The one-dimensional soft-Coulomb model of [Be–Li]³⁺

Four electrons on a continuous line repel by w(r) = 1/√(r² + 2.25), in atomic units. Fixed nuclei of charges 4 and 3 at x = −2 and 2 attract each with v(x) = −4/√((x + 2)² + 2.25) − 3/√((x − 2)² + 2.25). E is the lowest singlet, and E′ the lowest triplet. Nuclear repulsion is not included.

Bounds, including those on v and orbital energies, are rounded outwards (lower ones down, upper ones up). Gaps come from the printed numbers.

Cutting the line at ±11 with Neumann conditions can only lower E, and v ≥ −0.668 outside. With one, two, three or four electrons out there, their repulsion dropped and the rest bounded as below, the energy is at least −7.468 − 0.668 = −8.136, −5.477 − 2 × 0.668 = −6.813, −2.989 − 3 × 0.668 = −4.993 or −4 × 0.668 = −2.672. So a lower bound for |x| < 11 holds on the whole line, up to −8.136.

At the nuclei, v(−2) = −8/3 − 3/√18.25 = −3.369 and v(2) = −4/√18.25 − 2 = −2.936. Inside the cuts, orbitals 1 to 5 have energies of at least −2.989, −2.646, −2.243, −1.840, −1.496. Dropping w gives E ≥ −2 × 2.989 − 2 × 2.646 = −11.270.

A preliminary trial state gives E ≤ −9. Bazley's inequality w ≥ P[P(w + c)⁻¹P]⁻¹P − c holds for any projection P and shift c > 0. If P keeps the orbital products with energy under the cutoff −9 + 6c, all others stay at or above −9, and a finite matrix gives the bound. Projected singly, the pairs in the orbitals (1,1,2,2), even or odd under exchange, would trade means for harmonic means:
pair | number | ⟨w⟩ | 1/⟨1/(w + 0.02)⟩ − 0.02
(1,1) even | 1 | 0.532 | 0.497
(1,2) odd | 3 | 0.364 − 0.047 ≈ 0.317 | 0.291
(1,2) even | 1 | 0.364 + 0.047 ≈ 0.411 | 0.354
(2,2) even | 1 | 0.471 | 0.400
First order is about −11.270 + 0.532 + 3 × 0.317 + 0.411 + 0.471 ≈ −8.905. The cutoff −8.88 keeps 48 singlets and gives −9.014. The best trial state's main configurations in the first eight orbitals have these uncertified weights.
orbitals | energy | in that matrix's lowest state | in the best trial state
(1,1,2,2) | −2 × 2.989 − 2 × 2.646 = −11.270 | 0.8616 | 0.8610
(1,2,2,3) | −2.989 − 2 × 2.646 − 2.243 = −10.524 | 0.0473 | 0.0467
(1,1,2,3) | −2 × 2.989 − 2.646 − 2.243 = −10.867 | 0.0447 | 0.0442
(1,1,2,4) | −2 × 2.989 − 2.646 − 1.840 = −10.464 | 0.0389 | 0.0394
(1,2,2,4) | −2.989 − 2 × 2.646 − 1.840 = −10.121 | 0.0020 | 0.0023
(1,2,3,3) | −2.989 − 2.646 − 2 × 2.243 = −10.121 | 0.0011 | 0.0012
(1,1,2,5) | −2 × 2.989 − 2.646 − 1.496 = −10.120 | 0.0011 | 0.0011
all others | – | 0.0033 | 0.0041

Rayleigh–Ritz with walls at ±11 gives upper bounds, and gaps are relative to w's effect, 2.26.
c | cutoff | Neumann states | lower | upper | gap | time
0.02 | −8.88 | 48 | −9.0132 | −9.0077 | 0.24% | 70 ms
0.15 | −8.1 | 122 | −9.0101 | −9.0082 | 0.084% | 0.11 s
0.3 | −7.2 | 308 | −9.00905 | −9.00845 | 0.027% | 0.14 s
0.5 | −6 | 858 | −9.00869 | −9.00851 | 0.0080% | 0.42 s
So −9.00869 ≤ E ≤ −9.00851. Removing electrons in turn (the least spin is lowest, by Lieb–Mattis) leaves [Be–Li]⁴⁺ in [−7.46766, −7.46762], costing 1.54085 to 1.54107, then [Be–Li]⁵⁺ in [−5.47612, −5.47611], costing 1.99150 to 1.99155, then [Be–Li]⁶⁺ in [−2.98806, −2.98804], costing 2.48805 to 2.48808.

The same method encloses the other state.
state | bound without w (inside the cuts) | main orbitals and weight | lower | upper | minus E
lowest triplet | −10.867 | (1,1,2,3), 86% | −8.65148 | −8.65125 | [0.35703, 0.35744]

Moving the two nuclei gives:
distance | nuclear repulsion | that plus E | E′ − E
3 | 12w(3) = 3.5777 | [−6.02830, −6.02809] | [0.39790, 0.39895]
3.5 | 12w(3.5) = 3.1514 | [−6.13794, −6.13733] | [0.37731, 0.37871]
4 | 12w(4) = 2.808988 | [−6.19971, −6.19952] | [0.35703, 0.35744]
4.5 | 12w(4.5) = 2.5298 | [−6.23800, −6.23740] | [0.33908, 0.34041]
5.5 | 12w(5.5) = 2.1049 | [−6.28505, −6.28438] | [0.32472, 0.32699]
The total falls at each step outwards.